LiB⁷⁺ at a bond length of 0.6, lowest π state: finding a lower bound with a short, complete proof

An electron moves around two fixed nuclei on the z axis: A, of charge 5, at z = −0.3, and B, of charge 3, at z = 0.3. The boron nucleus is A, not B. The electron's distances are a from A and b from B. E is the lowest level with angular momentum 1 about the z axis. In atomic units, without the constant Coulomb energy between A and B,
  H = −∇²/2 + V, with V = −5/a − 3/b.
A large variational calculation gives a computed E, which guides the searches but is not used in the proofs. The task is to prove a lower bound without a basis set, and to find an upper bound.

Use the prolate spheroidal coordinates λ = 5(a + b)/3 and μ = 5(a − b)/3, and let p = λ² − μ², so that λ ≥ 1, −1 ≤ μ ≤ 1 and V = 20μ/(3p) − 80λ/(3p). The lowest state is unique and has no nodes beyond those that its symmetry forces, so it is χ times a function of λ and μ, where χ = x + iy. As ∇²χ = 0, ∇²(χf) = χΔf, where Δf = ∇²f + 2∇χ·∇f/χ. Then
  |∇λ|² = 100(λ² − 1)/(9p), |∇μ|² = 100(1 − μ²)/(9p), ∇λ·∇μ = 0, Δλ = 400λ/(9p), Δμ = −400μ/(9p).

The local energy of φ = χ exp(−S) is
  W = Hφ/φ = V + ΔS/2 − |∇S|²/2.
For any state ψ of this form, integration by parts gives ⟨ψ|H − W|ψ⟩ = ∫|∇ψ − ψ∇φ/φ|²/2 ≥ 0, so E ≥ inf W (Barta's inequality). Here S must be finite inside the region. It may have cusps, but no kink across a surface, which would add a delta function to W. To be checked by hand, the proof must be short, so allow at most 20 terms in the numerator of W minus a constant, as one fraction in λ and μ. Limits are for ε → 0⁺. Proved bounds are rounded outwards, the window comes from the printed bounds, and its percentage is rounded up.

A beam search adds simple terms to S one at a time, within that limit, with constants sized from the variational calculation. At each step it keeps up to three forms of S, judged by their gap to the computed E and the length of the numerator, and in all it tries about 90. The steps below retrace the winning form, and show in hindsight that all but the last fall short of the final bound. Each new term is compared with others that are picked afterwards, from those that do clearly worse, or from the best few of those that are too long for the search.

Start with S = αλ + βμ, for which
  W = −50α²(λ² − 1)/(9p) − 50β²(1 − μ²)/(9p) + 40(5α − 6)λ/(9p) + 20(3 − 10β)μ/(9p).
A search over simple configurations finds a few that bound inf W from above.
  At λ = 1 + ε, μ = 1 (at B), εW tends to C₁ = 100α/9 − 100β/9 − 10, which must not be negative.
  At λ = 3, μ = −1 (on the axis, 0.60 from A), W is W₁ = −50α²/9 + 25α/3 + 25β/9 − 65/6.
So inf W ≤ W₁ + C₁/4 = −50α²/9 + 100α/9 − 40/3 = −70/9 − 50(α − 1)²/9. Whatever the coefficients, that is at most −7.7.

Some candidates for a term γf, with all the coefficients optimized (computed):
  f | terms in the numerator | best γ | inf W
  μ²/(0.5 + μ²) | 21 | −0.22 | −7.43
  ln(5 + λ² − μ²) | 22 | 0.69 | −7.35
  1/(3 − μ) | 17 | −4.0 | −6.85
  μ² | 7 | −0.12 | −6.79
  μ³ | 8 | no gain (meaning under about 1% of what is left to gain)
The winning form has f = μ², for which Δf = 200(1 − 5μ²)/(9p), so that S = αλ + βμ + γμ² and
  W = 100γ(1 − μ²)/(9p) − 50α²(λ² − 1)/(9p) + 40(5α − 6)λ/(9p) + 20(3 − 10β)μ/(9p) − 400γμ²/(9p) − 50(1 − μ²)(β + 2γμ)²/(9p).
A search over simple configurations finds a few that bound inf W from above.
  At λ = 2, μ = −1/3 (0.50 from A), W is W₁ = −30α²/7 − 80β²/63 + 320βγ/189 − 320γ²/567 + 80α/7 + 40β/21 + 80γ/63 − 100/7.
  At λ = 3, μ = −1/3 (0.80 from A), W is W₂ = −5α² − 5β²/9 + 20βγ/27 − 20γ²/81 + 15α/2 + 5β/6 + 5γ/9 − 37/4.
  At λ = 2, μ = 1 (on the axis, 0.30 from B), W is W₃ = −50α²/9 + 400α/27 − 200β/27 − 400γ/27 − 140/9.
So inf W ≤ 427W₁/972 + 116W₂/243 + W₃/12 = −1150α²/243 − 200β²/243 + 800βγ/729 − 800γ²/2187 + 2390α/243 + 50β/81 − 100γ/243 − 971/81, which is concave. Whatever the coefficients, that is at most −6.761.

Some candidates for a term δf, with all the coefficients optimized (computed):
  f | terms in the numerator | best δ | inf W
  μ⁴ | 10 | −0.0038 | −6.788
  ln(1 + λ) | 12 | −0.21 | −6.704
  λμ | 11 | no gain
  λ/(3 + λ) | 27 | −0.50 | −6.701
  1/(3 − μ) | 19 | −0.72 | −6.773
  ln(20 + λ² − μ²) | 28 | 0.41 | −6.716
The winning form has f = ln(1 + λ), for which Δf = (400λ/(1 + λ) − 100(λ² − 1)/(1 + λ)²)/(9p), so that S = αλ + βμ + γμ² + δ ln(1 + λ) and
  W = 100γ(1 − μ²)/(9p) + 40(5α − 6)λ/(9p) + 20(3 − 10β)μ/(9p) − 400γμ²/(9p) + 200δλ/(9p(1 + λ)) − 50δ(λ² − 1)/(9p(1 + λ)²) − 50(α + δ/(1 + λ))²(λ² − 1)/(9p) − 50(1 − μ²)(β + 2γμ)²/(9p).
A search over simple configurations finds a few that bound inf W from above.
  At λ = 2, μ = −1/3 (0.50 from A), W is W₁ = −30α²/7 − 20αδ/7 − 80β²/63 + 320βγ/189 − 320γ²/567 − 10δ²/21 + 80α/7 + 40β/21 + 80γ/63 + 10δ/3 − 100/7.
  At λ = 13, μ = −1 (on the axis, 3.6 from A), W is W₂ = −50α²/9 − 50αδ/63 − 25δ²/882 + 325α/189 + 25β/189 − 50γ/189 + 125δ/1323 − 265/126.
  At λ = 3, μ = 1 (on the axis, 0.60 from B), W is W₃ = −50α²/9 − 25αδ/9 − 25δ²/72 + 25α/3 − 25β/9 − 50γ/9 + 125δ/72 − 55/6.
So inf W ≤ 1475W₁/2256 + W₂/8 + 499W₃/2256 = −41975α²/8883 − 366925αδ/142128 − 7375β²/8883 + 29500βγ/26649 − 29500γ²/79947 − 3117475δ²/7959168 + 1354525α/142128 + 10225β/15792 − 10225γ/23688 + 759125δ/294784 − 1102025/94752, which is concave. Whatever the coefficients, that is at most −6.693.

Some candidates for a term ηf, with all the coefficients optimized (computed):
  f | terms in the numerator | best η | inf W
  1/(3 − μ) | 28 | −0.73 | −6.684
  ln(2 − μ) | 20 | 0.21 | −6.685
  μ³ | 16 | −0.0090 | −6.680
The winning form has f = μ³, for which Δf = 200(μ − 3μ³)/(3p), so that S = αλ + βμ + γμ² + δ ln(1 + λ) + ημ³.
The optimum has α ≈ 1.10, β ≈ 0.323, γ ≈ −0.112, δ ≈ −0.212 and η ≈ −0.00899. To leave room to round the coefficients, aim for E ≥ −6.681.

Round the coefficients to fractions one at a time, optimizing the rest again. Repeat with larger denominators, and keep the shortest proof found. With S = 1.096λ + 0.323μ − 0.112μ² − 0.212 ln(1 + λ) − 0.009μ³,
  p(V + 6.681) = 6681λ²/1000 − 80λ/3 + 20μ/3 − 6681μ²/1000
  pΔS/2 = 1096λ/45 − 212λ/(45(1 + λ)) + 53(λ² − 1)/(45(1 + λ)²) − 56/45 − 673μ/90 + 56μ²/9 + 9μ³/10
  p|∇S|²/2 = 50(137/125 − 53/(250(1 + λ)))²(λ² − 1)/9 + 50(1 − μ²)(323/1000 − 28μ/125 − 27μ²/1000)²/9
The variables separate, as p(W + 6.681) = F + G with
  F = −104λ/45 + 6681λ²/1000 − 212λ/(45(1 + λ)) + 53(λ² − 1)/(45(1 + λ)²) − 50(137/125 − 53/(250(1 + λ)))²(λ² − 1)/9
  G = −56/45 − 73μ/90 − 4129μ²/9000 + 9μ³/10 − 50(1 − μ²)(323/1000 − 28μ/125 − 27μ²/1000)²/9
Numerically, F is lowest near λ = 2.07, at 1.83122, and G near μ = −0.54, at −1.83037. As p > 0, it is enough to prove F ≥ 1.831 and G ≥ −1.831.
Clearing the denominators of F,
  N = 45000(1 + λ)(F − 1.831) = 59969 − 56327λ + 12517λ² + 341λ³
Put λ = 1 + w, with w ≥ 0. Then
  N = 16500 − 30270w + 13540w² + 341w³
    Its terms come closest to cancelling near w = 1.1, so try simple squares, including some that are small there, and choose among them by linear programming:
    = 217(11 − 10w)²/2 + 10(1 − w)²(337 + 34w) + 3/2 + w³
Clearing the denominators of G,
  M = 180000(1.831 + G) = 1251 − 1296μ − 10985μ² + 5200μ³ + 32005μ⁴ + 12096μ⁵ + 729μ⁶
Put μ = 2v − 1, with 0 ≤ v ≤ 1. Then
  M = 7000 − 71280v + 221680v² − 131520v³ − 280640v⁴ + 247104v⁵ + 46656v⁶
    Its terms come closest to cancelling near v = 0.69, so try simple squares, including some that are small there, and choose among them by linear programming:
    = 2(65 + 431v)(7 − 38v + 40v²)²/5 + 317(6 − 35v + 39v²)²/2 + 17v(1 − v²)(6 − 35v + 39v²)² + 6453v³(1 − 2v²)² + 20 + 312v/5 + 923v²/10 + 567v³/5 + 95v⁴/2 + 246v⁶ + 45v⁷
In the final forms, every term is a product of squares and of factors that are nonnegative in the allowed ranges, so W ≥ −6.681 everywhere, and E ≥ −6.681.

For an upper bound, try ψ = χP exp(−S), with S = αλ and P a polynomial. With the parameters optimized (computed), a constant polynomial gives −6.5687. Add up to three more terms, one at a time, for as long as each closes at least 5% of the gap to the computed E and leaves the working short.
For the first of them, 10 candidates are tried. The best, and a few of those that do clearly worse, would give:
  μ: −6.6541
  μ²: −6.5761
  λμ²: −6.5748
  λ²: −6.5698
Keep μ.
The other nine are tried for the next term, and are listed in the same way:
  λ²μ²: −6.6590
  λ²: −6.6548
  λμ: −6.6541
  λμ²: −6.6648
  μ²: −6.6672
Keep μ².
The other eight are tried for the next term, and are listed in the same way:
  λ³: −6.6678
  λ: −6.6672
  λ²: −6.6679
  μ⁴: −6.6672
  λμ²: −6.6672
Keep λ².

Take S = 73λ/72 and P = 218 − 72μ + 36μ² − λ². By the variational principle E ≤ ⟨WP² + |∇P|²/2⟩/⟨P²⟩, where ⟨X⟩ is the mean of X with weight |χ|² exp(−2S). Here
  W = V + ΔS/2 − |∇S|²/2 = 5(26645 − 19296λ + 31104μ − 26645λ²)/(23328p)
  P² = 47524 − 31392μ − 436λ² + 20880μ² + 144λ²μ − 5184μ³ + λ⁴ − 72λ²μ² + 1296μ⁴
  |∇P|²/2 = 200(1296(1 − 2μ + 2μ³ − μ⁴) − λ² + λ⁴)/(9p)
The volume element times |χ|² is proportional to (1 − μ²)(λ² − 1)(λ² − μ²), with μ from −1 to 1 and λ from 1 to ∞. Every integrand is then a polynomial times exp(−kλ), and the integrals Aₙ of λⁿ exp(−kλ) obey Aₙ = A₀ + nAₙ₋₁/k.
With the exact means, ⟨P²⟩ ≈ 47709.6 and ⟨WP² + |∇P|²/2⟩ ≈ −318121, which proves E ≤ −6.6678.

Together, −6.681 ≤ E ≤ −6.6678, a window of 0.0132. The continuum for this symmetry starts at 0, so the state is bound, and the window is at most 0.20% of its binding energy.